Casimir bounds for a Heisenberg magnet on a square with a triangular roof

Site i has spin sᵢ and spin vector Sᵢ (ħ = 1). Enclose the lowest eigenvalue E₀ of
  (a) H = S₁·S₂ + S₁·S₄ + S₁·S₅ + S₂·S₃ + S₂·S₅ + S₃·S₄, with all spins 1/2
  (b) H = 3S₁·S₂ + S₁·S₄ + 3S₁·S₅ + 3S₂·S₃ + S₂·S₅ + 3S₃·S₄, with spin 1/2 on sites 1 and 2; 1 on sites 3, 4 and 5

Bounds are rounded outwards (lower ones down, upper ones up). Percentages come from the rounded numbers as printed.

(a) Giving each term its own lowest eigenvalue, E₀ ≥ −9/2. Larger blocks can do better, and the addition of angular momenta solves some of them.

If the spins of two groups of sites add up to p ≥ q, the scalar product of their spin vectors is at least −q(p + 1). Allowing stars (a site with some of its neighbours), write H as the sum of the left sides in
  (1/2)S₁·(S₂ + S₄ + S₅) ≥ −(1/2)·(1/2)·(5/2) = −5/8
  (1/2)S₂·(S₁ + S₃ + S₅) ≥ −5/8
  (1/2)S₃·(S₂ + S₄) ≥ −(1/2)·(1/2)·2 = −1/2
  (1/2)S₄·(S₁ + S₃) ≥ −1/2
  (1/2)S₅·(S₁ + S₂) ≥ −1/2
The shared terms add up: 1/2 + 1/2 = 1 for S₁·S₂, S₁·S₄, S₁·S₅, S₂·S₃, S₂·S₅, S₃·S₄. So E₀ ≥ −11/4 = −2.75.

Over all pairs of a group with total spin S, Σ Sᵢ·Sⱼ = [S(S+1) − Σ sᵢ(sᵢ+1)]/2. Allowing fully connected groups, write H as the sum of the left sides in
  (1/2)S₁·(S₄ + S₅) ≥ −1/2
  (1/2)S₂·(S₁ + S₃ + S₅) ≥ −5/8
  (1/2)S₃·(S₂ + S₄) ≥ −1/2
  (1/2)S₄·(S₁ + S₃) ≥ −1/2
  (1/2)[S₁·S₂ + S₁·S₅ + S₂·S₅] ≥ (1/2)(3/4 − 3·(3/4))/2 = −3/8
Here 1/2 + 1/2 = 1 for S₁·S₄, S₁·S₅, S₁·S₂, S₂·S₃, S₂·S₅, S₃·S₄. So E₀ ≥ −5/2 = −2.5. Allowing bipartite blocks (two groups with every bond between them) gains nothing.

For an upper bound, take 2a − 2b − c, where a = (1,2)(3,4), b = (1,4)(2,3), c = (1,4)(2,5) are products of singlets (↑↓ − ↓↑)/√2, with the free spin up. Between two of them, Sᵢ·Sⱼ is −3/4 or 3/4 times the overlap if their bonds link i to j in an odd or even number of steps, and otherwise 0. So
  ⟨a|H|a⟩ = (3/4)(−1 − 1) = −3/2
  ⟨a|b⟩ = −1/2, ⟨a|H|b⟩ = (−3/8)(−1 − 1 − 1 − 1) = 3/2
  ⟨a|c⟩ = −1/4, ⟨a|H|c⟩ = (−3/16)(−1 − 1 + 1 − 1 − 1 − 1) = 3/4
  ⟨b|H|b⟩ = (3/4)(−1 − 1) = −3/2
  ⟨b|c⟩ = 1/2, ⟨b|H|c⟩ = (3/8)(−1 − 1 − 1) = −9/8
  ⟨c|H|c⟩ = (3/4)(−1 − 1) = −3/2
and ⟨H⟩ = [4·(−3/2) − 8·(3/2) − 4·(3/4) + 4·(−3/2) + 4·(−9/8) − 3/2]/[4 − 8·(−1/2) − 4·(−1/4) + 4 + 4·(1/2) + 1] = −33/16 = −2.0625.

Hence −2.5 ≤ E₀ ≤ −2.0625, a gap of 21% of the trial energy's depth below the spectrum's mean (at 0). Numerically (uncertified) E₀ ≈ −2.0887, so the lower bound has 94% of the slack.

(b) Term by term, E₀ ≥ −65/4.

Allowing stars, write H as the sum of the left sides in
  (1/2)S₃·S₄ ≥ −(1/2)·1·2 = −1
  (3/2)S₁·(S₂ + S₅) ≥ −(3/2)·(1/2)·(5/2) = −15/8
  S₁·(S₂ + S₄ + S₅) ≥ −(1/2)·(7/2) = −7/4
  (1/2)S₂·(S₁ + S₃ + S₅) ≥ −(1/2)·(1/2)·(7/2) = −7/8
  (5/2)S₃·(S₂ + S₄) ≥ −(5/2)·1·(5/2) = −25/4
  (1/2)S₅·(S₁ + S₂) ≥ −1
Here 1/2 + 5/2 = 3 for S₃·S₄, S₂·S₃; 3/2 + 1 + 1/2 = 3 for S₁·S₂, S₁·S₅; 1/2 + 1/2 = 1 for S₂·S₅. So E₀ ≥ −51/4 = −12.75.

Allowing fully connected groups, write H as the sum of the left sides in
  S₁·(S₂ + S₅) ≥ −(1/2)·(5/2) = −5/4
  S₁·(S₂ + S₄ + S₅) ≥ −7/4
  3S₃·(S₂ + S₄) ≥ −3·1·(5/2) = −15/2
  S₁·S₂ + S₁·S₅ + S₂·S₅ ≥ (0 − 2·(3/4) − 2)/2 = −7/4
Here 1 + 1 + 1 = 3 for S₁·S₂, S₁·S₅. So E₀ ≥ −49/4 = −12.25. Allowing bipartite blocks gains nothing.

For an upper bound, take the state with
  S₃ and S₂ + S₄ (spin 3/2) coupled to spin 1/2 up, with scalar product −5/2 and ⟨S₂ᶻ⟩ = 5/18, ⟨S₃ᶻ⟩ = −1/3, ⟨S₄ᶻ⟩ = 5/9
  S₅ and S₁ coupled to spin 1/2 up, with scalar product −1 and ⟨S₁ᶻ⟩ = −1/6, ⟨S₅ᶻ⟩ = 2/3
In a group of sites at its largest spin p, Sᵢ acts as sᵢ/p times the group's spin, and an inner bond gives sᵢsⱼ. The moments follow from a rule: if spins p and q are coupled to total spin S with Sᶻ = S, the first has the mean z component [S(S+1) + p(p+1) − q(q+1)]/(2S + 2). A bond between separate factors of the state gives ⟨Sᵢᶻ⟩⟨Sⱼᶻ⟩. This gives ⟨H⟩ = 3·(−1/6)·(5/18) + (−1/6)·(5/9) + 3·(−1) + 3·(−5/6) + (5/18)·(2/3) + 3·(−5/3) = −1139/108 ≤ −10.5462.

Hence −12.25 ≤ E₀ ≤ −10.5462, a gap of 16% of the trial energy's depth below the spectrum's mean (at 0). Numerically E₀ ≈ −10.9515, so the lower bound has 76% of the slack.